Sturmian bounds for H₇⁶⁺ as a piece of the triangular lattice

Nuclei 1–7, each of charge 1, are fixed in the xy plane at (0,1), (2,1), (3,0), (4,1), (5,0), (6,1) and (8,1), with x in units of 0.4 and y in units of 0.4√3. An electron in ℝ³, at distances r₁, …, r₇ from them, has H = −½Δ − 1/r₁ − … − 1/r₇ in atomic units. We enclose its ground energy E.

Bounds are rounded outwards (lower ones down, upper ones up), and the ratios Mv/v up for E's lower bound and down for its upper one. Gaps and percentages of −E come from the printed bounds.

The point group C₂v makes the sites within {1,7}, {2,6} and {3,5} equivalent. The table gives the distances Rᵢⱼ, the potential of the other charges Zⱼ, and ⟨H⟩ (rounded up) in each nucleus's own 1s orbital. Distances, overlaps and matrices are shown rounded, but used unrounded.
site | to 1 | to 2 | to 3 | to 4 | to 5 | to 6 | to 7 | Σ Zⱼ/Rᵢⱼ | 1s energy
1 | 0 | 0.8 | 1.39 | 1.6 | 2.12 | 2.4 | 3.2 | 3.80 | −3.63
2 | 0.8 | 0 | 0.8 | 0.8 | 1.39 | 1.6 | 2.4 | 5.51 | −4.46
3 | 1.39 | 0.8 | 0 | 0.8 | 0.8 | 1.39 | 2.12 | 5.67 | −4.56
4 | 1.6 | 0.8 | 0.8 | 0 | 0.8 | 0.8 | 1.6 | 6.25 | −4.80
Site 4 gives E ≤ −4.80, and merging all 7 units of charge gives E ≥ −24.5.

In the inner product of −½Δ + k²/2, k/rᵢ = Σₙ Pᵢₙ/n, where Pᵢₙ projects on the n² Sturmians of shell n about site i (hydrogen orbitals, all with exponent k). So H ≥ −k²/2 exactly when K = Σ ZᵢPᵢₙ/n is at most k (Birman–Schwinger). Past shell N, replacing 1/n by 1/(N+1) raises K and gives a lower bound on E, while replacing it by 0 gives an upper bound. As Σₙ Pᵢₙ = 1, either leaves a finite matrix.

For N = 1, K ≤ 3.5 + ½Σ ZᵢPᵢ₁, and that sum's nonzero eigenvalues are those of Mᵢⱼ = S(Rᵢⱼ)Zⱼ, with the overlap S(R) = (1+kR)e^(−kR). For a positive v, the top one lies between the least and greatest (Mv)ᵢ/vᵢ (Collatz–Wielandt). At k = 4.3, S(0.8) = 0.142, S(1.39) = 0.018, S(1.6) = 0.0081, S(2.12) = 0.0011 and the rest are under 0.0005. Here are M, with its columns summed over equivalent sites, and a v:
M | 1,7 | 2,6 | 3,5 | 4 | v | Mv/v
1 | 1.000 | 0.143 | 0.019 | 0.008 | 1 | 1.170
2 | 0.143 | 1.008 | 0.160 | 0.142 | 1 | 1.454
3 | 0.019 | 0.160 | 1.142 | 0.142 | 1 | 1.465
4 | 0.016 | 0.285 | 0.285 | 1 | 1 | 1.586
So K ≤ 3.5 + 1.586/2 ≤ 4.3, and E ≥ −9.245.
For the upper bound, K ≥ Σ ZᵢPᵢ₁. At k = 2.45, S(0.8) = 0.417, S(1.39) = 0.147, S(1.6) = 0.098, S(2.12) = 0.035, S(2.4) = 0.019 and S(3.2) = 0.0035. Here are M, with its columns summed over equivalent sites, and a v:
M | 1,7 | 2,6 | 3,5 | 4 | v | Mv/v
1 | 1.003 | 0.436 | 0.182 | 0.098 | 4 | 2.529
2 | 0.436 | 1.098 | 0.564 | 0.417 | 8 | 2.471
3 | 0.182 | 0.564 | 1.417 | 0.417 | 9 | 2.462
4 | 0.195 | 0.834 | 0.834 | 1 | 10 | 2.495
So K reaches 2.462 ≥ 2.45, and E ≤ −3.00125.

More shells, with k tuned, give these bounds in interval arithmetic. Only functions invariant under C₂v are needed, as the ground state is positive.
N | functions | tail 7/(N+1) | lower | upper | gap/(−E) | time
1 | 4 | 7/2 | −8.97 | −3.03 | 95% | 20 ms
2 | 15 | 7/3 | −6.83 | −4.65 | 35% | 10 ms
3 | 37 | 7/4 | −6.41 | −5.54 | 14% | 20 ms
4 | 73 | 7/5 | −6.30 | −5.96 | 5.4% | 20 ms
6 | 202 | 1 | −6.259 | −6.206 | 0.85% | 50 ms
8 | 430 | 7/9 | −6.252 | −6.235 | 0.27% | 0.2 s
12 | 1295 | 7/13 | −6.2484 | −6.2437 | 0.075% | 3.4 s
14 | 1988 | 7/15 | −6.2478 | −6.2447 | 0.050% | 6.6 s
From N = 8 to 14 the gap falls like N^−3.0. The upper bound passes site 4's −4.80 by N = 3. An uncertified Ritz calculation in 337 Gaussians gives −6.2464.

A cut only misprices the weight beyond it. Here, uncertified, are the N = 14 trial state's weights ⟨Pᵢₙ⟩ in percent, the Gaussians' ⟨1/rᵢ⟩ = −∂E/∂Zᵢ, and the same derivative of the N = 2 lower bound.
site | n=1 | 2 | 3 | 4 | 5 | 6 | n>6 | ⟨1/rᵢ⟩ | at N=2
1 | 1.8 | 9.4 | 24.6 | 31.0 | 19.6 | 7.3 | 6.3 | 0.652 | 0.963
2 | 20.3 | 35.7 | 30.0 | 9.8 | 2.4 | 0.8 | 1.0 | 1.18 | 1.39
3 | 31.3 | 43.9 | 19.7 | 3.3 | 0.9 | 0.3 | 0.6 | 1.40 | 1.63
4 | 48.7 | 40.8 | 9.0 | 0.6 | 0.4 | 0.1 | 0.4 | 1.67 | 1.88
So ⟨−½Δ⟩ ≈ −6.246 + 2×0.652 + 2×1.18 + 2×1.40 + 1.67 ≈ 1.9. Cutting only some sites from 8 shells to 2 drops the lower bound from −6.252 to −6.647 for {1,7} (6.3% of −E), −6.329 for {2,6} (1.2%), −6.284 for {3,5} (0.51%) and −6.258 for {4} (0.096%).

Taking one nucleus away, with the others fixed, releases its repulsion less the rise in E:
removed | N | new E | repulsion lost | net energy released
1 | 9 | [−5.6345, −5.6270] | [3.7983, 3.7984] | [3.177, 3.189]
2 | 9 | [−5.230, −5.219] | [5.5133, 5.5134] | [4.484, 4.499]
3 | 9 | [−5.028, −5.016] | [5.6658, 5.6659] | [4.434, 4.450]
4 | 12 | [−4.7729, −4.7683] | 6.25 | [4.7705, 4.7782]
Losing nucleus 4 provably releases most among these.